A one-dimensional cluster A₄B₂ with contact forces

The real line holds four bosons A of mass 5 and two bosons B of mass 9. H = Σpᵢ²/2mᵢ + Σgᵢⱼδ(xᵢ − xⱼ) over 15 pairs (ħ = 1), where g(AA) = −3, g(AB) = −1 and g(BB) = −1. Is A₄B₂ stable, and where is the bottom E of its spectrum?

Decimal bounds, including those on the margin of stability, are rounded outwards (lower ones down, upper ones up). Percentages come from the printed bounds.

A pair of reduced mass μ has the cusp exp(−κ|x|), with κ = −μg: κ(AA) = 3 × 5/2 = 15/2, κ(AB) = 1 × 45/14 = 45/14 and κ(BB) = 1 × 9/2 = 9/2. So A₂ is bound at −½ × 15/2 × 3 = −45/4, AB is bound at −½ × 45/14 × 1 = −45/28 and B₂ is bound at −½ × 9/2 × 1 = −9/4.

Hall–Post: the internal kinetic energy is the sum of the pairs' relative ones with weights (mᵢ + mⱼ)/38, and each weight divides that pair's energy. That gives E ≥ −6 × (45/4)/(5/19) − 8 × (45/28)/(7/19) − (9/4)/(9/19) = −58045/196 ≥ −296.1480.

Barta: E is at least the least Hψ/ψ of any positive ψ. The product ψ of the 15 cusps cancels every δ, and decays in each gap at the rate a = Σκ of the pairs spanning it. With vᵢ = −∂ᵢ ln ψ/mᵢ, the nine orderings up to reflection have
ordering | a | v | Hψ/ψ = −Σ½mv² | probability, rounded to sum to 1
AAAABB | 405/14, 300/7, 585/14, 180/7, 243/14 | −81/14, −39/14, 3/14, 45/14, 13/14, 27/14 | −29331/196 | 0.2269
AAABAB | 405/14, 300/7, 585/14, 279/7, 243/14 | −81/14, −39/14, 3/14, 3/14, 9/2, 27/14 | −33471/196 | 0.1464
AAABBA | 405/14, 300/7, 585/14, 279/7, 405/14 | −81/14, −39/14, 3/14, 3/14, 17/14, 81/14 | −37971/196 | 0.0878
AABAAB | 405/14, 300/7, 663/14, 279/7, 243/14 | −81/14, −39/14, −1/2, 3/2, 9/2, 27/14 | −34731/196 | 0.1291
AABABA | 405/14, 300/7, 663/14, 279/7, 405/14 | −81/14, −39/14, −1/2, 3/2, 17/14, 81/14 | −39231/196 | 0.0775
AABBAA | 405/14, 300/7, 663/14, 300/7, 405/14 | −81/14, −39/14, −1/2, 1/2, 39/14, 81/14 | −40851/196 | 0.0360
ABAAAB | 405/14, 279/7, 663/14, 279/7, 243/14 | −81/14, −17/14, −3/2, 3/2, 9/2, 27/14 | −33111/196 | 0.1389
ABAABA | 405/14, 279/7, 663/14, 279/7, 405/14 | −81/14, −17/14, −3/2, 3/2, 17/14, 81/14 | −5373/28 | 0.0417
BAAAAB | 243/14, 279/7, 663/14, 279/7, 243/14 | −27/14, −9/2, −3/2, 3/2, 9/2, 27/14 | −28611/196 | 0.1157
The least value, in AABBAA, proves E ≥ −40851/196 ≥ −208.4235. The probabilities go as 1/Πa, halved for AABBAA, ABAABA and BAAAAB with no separate mirror image, and averaging with their unrounded values gives E ≤ −170.2142.

The v need not be a gradient. Squaring ∂ᵢ + mᵢvᵢ proves E ≥ −max Σ½mv² whenever the separation speeds of two neighbours, before and after their exchange, add up to at least −2g: 6 for AA, 2 for AB and 2 for BB. The optimum rounds to this, with v reversed and negated in mirror images.
ordering | v | Σ½mv²
AAAABB | −6.16, −3.16, −0.16, 2.84, 1.34, 2.34 | 172.7764
AAABAB | −5.93, −2.93, 0.07, 0.38, 3.88, 2.36 | 172.73575
AAABBA | −5.75, −2.75, 0.25, 0.42, 1.42, 4.94 | 172.59535
AABAAB | −5.71, −2.71, −0.6, 1.09, 4.09, 2.42 | 172.6348
AABABA | −5.52, −2.52, −0.53, 1.3, 1.45, 5.12 | 172.5383
AABBAA | −5.35, −2.35, −0.5, 0.5, 2.35, 5.35 | 172.975
ABAAAB | −5.5, −1.59, −1.7, 1.3, 4.3, 2.5 | 172.80145
ABAABA | −5.31, −1.51, −1.5, 1.5, 1.51, 5.31 | 172.7514
BAAAAB | −2.59, −4.5, −1.5, 1.5, 4.5, 2.59 | 172.8729
In AAAABB, for instance, AA has 2 × 3 = 6, AB has −1.5 + 3.5 = 2 with AAABAB and BB has 2 × 1 = 2. Hence E ≥ −172.975.

For an upper bound, let the rate in a gap depend freely on the two groups that it separates: a = 28.4 for A–A₃B₂, 20.9 for B–A₄B, 43.1 for A₂–A₂B₂, 41.6 for AB–A₃B, 30.9 for B₂–A₄, 43.9 for A₃–AB₂ and 48.5 for A₂B–A₂B.
ordering | probability, rounded to sum to 1 | v | Σ½mv² | contacts Σga
AAAABB | 0.1953 | −5.68, −2.94, −0.16, 2.6, 10/9, 209/90 | 149.1 | −85.2 − 129.3 − 131.7 − 30.9 − 20.9 = −398
AAABAB | 0.1450 | −5.68, −2.94, −0.16, 23/90, 4.14, 209/90 | 169.7 | −85.2 − 129.3 − 43.9 − 41.6 − 20.9 = −320.9
AAABBA | 0.1067 | −5.68, −2.94, −0.16, 23/90, 22/15, 5.68 | 193.0 | −85.2 − 129.3 − 43.9 − 41.6 − 28.4 = −328.4
AABAAB | 0.1313 | −5.68, −2.94, −0.6, 1.38, 4.14, 209/90 | 175.8 | −85.2 − 43.1 − 48.5 − 124.8 − 20.9 = −322.5
AABABA | 0.0966 | −5.68, −2.94, −0.6, 1.38, 22/15, 5.68 | 199.0 | −85.2 − 43.1 − 48.5 − 41.6 − 28.4 = −246.8
AABBAA | 0.0466 | −5.68, −2.94, −0.6, 0.6, 2.94, 5.68 | 207.8 | −85.2 − 43.1 − 48.5 − 43.1 − 85.2 = −305.1
ABAAAB | 0.1360 | −5.68, −22/15, −1.38, 1.38, 4.14, 209/90 | 167.0 | −28.4 − 41.6 − 145.5 − 124.8 − 20.9 = −361.2
ABAABA | 0.0501 | −5.68, −22/15, −1.38, 1.38, 22/15, 5.68 | 190.2 | −28.4 − 41.6 − 145.5 − 41.6 − 28.4 = −285.5
BAAAAB | 0.0924 | −209/90, −4.14, −1.38, 1.38, 4.14, 209/90 | 143.8 | −20.9 − 124.8 − 145.5 − 124.8 − 20.9 = −436.9
The unrounded entries give E ≤ −171.6849, and sums of 3, 8 and 24 such functions, which lack in–out correlation between identical particles, give −171.7957, −171.9149 and −172.0021 (1.1 s).

Against E ≤ −172.0021, relative gaps are 72% for Hall–Post, 21% for Barta and 0.42% for the unrounded v, whose bound is −172.7240 (20 ms). Uncertified, the optimum's multipliers (and the trial state) give probability 0.173 (0.189) to AAAABB, 0.142 (0.146) to AAABAB and 0.132 (0.133) to ABAAAB, the trial state's three likeliest orderings, while ⟨δ⟩ is 13.75 (13.68) for AA, 10.93 (10.87) for AB and 10.61 (10.73) for BB.

The same bound on the fragments gives thresholds of at least −137.3840 for B + A₄B, −459/4 for B₂ + A₄, at least −81.3505 for A + A₃B₂, at least −60.6398 for AB + A₃B, at least −52.2675 for A₃ + AB₂, at least −41.1871 for A₂ + A₂B₂ and at least −35.0514 for A₂B + A₂B. So A₄B₂ is stable, by at least 34.6181, or about 20% of |E|.